Necessary and sufficient conditions for the finite-range well r(1 − r⁴)² to bind

In the continuum in three dimensions, H = −∇² − g v(r) (ħ = 1, mass ½), with v(r) = r(1 − r⁴)² for r < 1 and v = 0 beyond. For angular momenta ℓ = 0, 1, 2, 3, 4, 7 and 8, bound the coupling at which the first bound state appears.

Bounds and their coefficients are rounded outwards (lower bounds down, sufficient couplings up). The table of lower bounds and the errors come from the printed numbers.

With t = ln r and λ = ℓ + ½, a sector binds exactly when some w(t), which stands for √r times the radial function, has ∫(w′² + λ²w²) dt < g∫q w² dt, where q = r²v. Hölder's inequality and the sharp Sobolev inequality on the line then require g^p I(p) ≥ C(2λ)^(2p−1), with I(p) = ∫q^p dt and C = p^p Γ(p)²/((p − 1)^(p−1) Γ(2p)) (Glaser–Martin–Grosse–Thirring). p = 1 is Bargmann's condition.

I(1) = ∫₀¹ [r² − 2r⁶ + r¹⁰] dr = 1/3 − 2/7 + 1/11 = 32/231 ≈ 0.138528, so g ≥ 231λ/16
I(5/4) ≈ 0.0809964, so g ≥ 19.257λ^(6/5)
I(3/2) ≈ 0.0486750, so g ≥ 19.156λ^(4/3)
I(2) = ∫₀¹ [r⁵ − 4r⁹ + 6r¹³ − 4r¹⁷ + r²¹] dr = 1/6 − 2/5 + 3/7 − 2/9 + 1/22 = 64/3465 ≈ 0.0184704, so g ≥ 16.992λ^(3/2)
I(3) = ∫₀¹ [r⁸ − 6r¹² + 15r¹⁶ − 20r²⁰ + 15r²⁴ − 6r²⁸ + r³²] dr = 1/9 − 6/13 + 15/17 − 20/21 + 3/5 − 6/29 + 1/33 = 65536/22207185 ≈ 0.00295112, so g ≥ 13.462λ^(5/3)
I(4) = ∫₀¹ [r¹¹ − 8r¹⁵ + 28r¹⁹ − 56r²³ + 70r²⁷ − 56r³¹ + 28r³⁵ − 8r³⁹ + r⁴³] dr = 1/12 − 1/2 + 7/5 − 7/3 + 5/2 − 7/4 + 7/9 − 1/5 + 1/44 = 1/1980 ≈ 0.000505051, so g ≥ 11.446λ^(7/4)
I(6) = ∫₀¹ [r¹⁷ − 12r²¹ + 66r²⁵ − 220r²⁹ + 495r³³ − 792r³⁷ + 924r⁴¹ − 792r⁴⁵ + 495r⁴⁹ − 220r⁵³ + 66r⁵⁷ − 12r⁶¹ + r⁶⁵] dr = 1/18 − 6/11 + 33/13 − 22/3 + 495/34 − 396/19 + 22 − 396/23 + 99/10 − 110/27 + 33/29 − 6/31 + 1/66 ≈ 0.0000162656, so g ≥ 9.3731λ^(11/6)
p → ∞ is Hardy's bound. q peaks at r ≈ 0.723, where dq/dr = 3r² − 14r⁶ + 11r¹⁰ vanishes, and q ≤ 0.19962 gives g ≥ 5.0095λ².

The resulting lower bounds on g are:
ℓ | p = 1 | 5/4 | 3/2 | 2 | 3 | 4 | 6 | ∞
0 | 7.21 | 8.38 | 7.60 | 6.00 | 4.24 | 3.40 | 2.63 | 1.25
1 | 21.6 | 31.3 | 32.89 | 31.2 | 26.4 | 23.2 | 19.7 | 11.2
2 | 36.0 | 57.8 | 64.9 | 67.1 | 61.9 | 56.8 | 50.2 | 31.3
3 | 50.5 | 86.5 | 101 | 111.2 | 108.6 | 102 | 93.1 | 61.3
4 | 64.9 | 117 | 142 | 162.2 | 165.1 | 159 | 147 | 101
7 | 108 | 216 | 281 | 349 | 386.8 | 389.0 | 376 | 281
8 | 122 | 251 | 332 | 421 | 476 | 484.3 | 474 | 361

Martin's s-wave condition is g² ∫v dr ∫r²v dr ≥ 1. Here ∫v dr = 1/2 − 1/3 + 1/10 = 4/15 ≈ 0.266667 and ∫r²v dr = 1/4 − 1/4 + 1/12 = 1/12 ≈ 0.0833333, so g ≥ 6.70.

Any trial w gives a sufficient coupling, the left side's integral over the right's. Calogero's has a kink at r = R, and the Sobolev optimizers are smooth.
ℓ = 0: √min(r/R, R/r) with R = 0.64 gives 1/0.10867, or 9.21. √sech(ln(r/0.59)) gives (3π/8)/0.130999, or 9.00.
ℓ = 1: min(r/R, R/r)^(3/2) with R = 0.66 gives 3/0.075375, or 39.9. √sech(3 ln(r/0.63)) gives (9π/8)/0.104438, or 33.85.
ℓ = 2: min(r/R, R/r)^(5/2) with R = 0.68 gives 5/0.057190, or 87.5. sech(5 ln(r/0.64)/2) gives (20/3)/0.0960684, or 69.40.
ℓ = 3: min(r/R, R/r)^(7/2) with R = 0.68 gives 7/0.045796, or 153. sech(7 ln(r/0.66)/2) gives (28/3)/0.0812097, or 114.93.
ℓ = 4: min(r/R, R/r)^(9/2) with R = 0.69 gives 9/0.038030, or 237. sech²(9 ln(r/0.66)/4) gives (72/5)/0.0840480, or 171.4.
ℓ = 7: min(r/R, R/r)^(15/2) with R = 0.71 gives 15/0.024881, or 603. sech²(15 ln(r/0.68)/4) gives 24/0.0604399, or 397.1.
ℓ = 8: min(r/R, R/r)^(17/2) with R = 0.71 gives 17/0.022256, or 764. sech³(17 ln(r/0.68)/6) gives (1088/35)/0.0633016, or 491.1.

A validated node count gives the true thresholds, and relative errors are measured from the middle of its interval. The table has them for the better upper bound and for the best finite p above. Its last columns share out the latter's loss, unless that is negligible, between the two inequalities, in the true state (uncertified).
ℓ | between | upper bound's error | p | its error | Hölder's share | Sobolev's
0 | 8.598 and 8.599 | 4.7% | 5/4 | 2.5% | 85% | 15%
1 | 33.689 and 33.690 | 0.48% | 3/2 | 2.4% | 85% | 15%
2 | 68.917 and 68.918 | 0.70% | 2 | 2.6% | 81% | 19%
3 | 114.120 and 114.121 | 0.71% | 2 | 2.6% | 78% | 22%
4 | 169.25 and 169.26 | 1.3% | 3 | 2.5% | 71% | 29%
7 | 394.19 and 394.20 | 0.74% | 4 | 1.3% | 69% | 31%
8 | 489.06 and 489.07 | 0.42% | 4 | 0.97% | 73% | 27%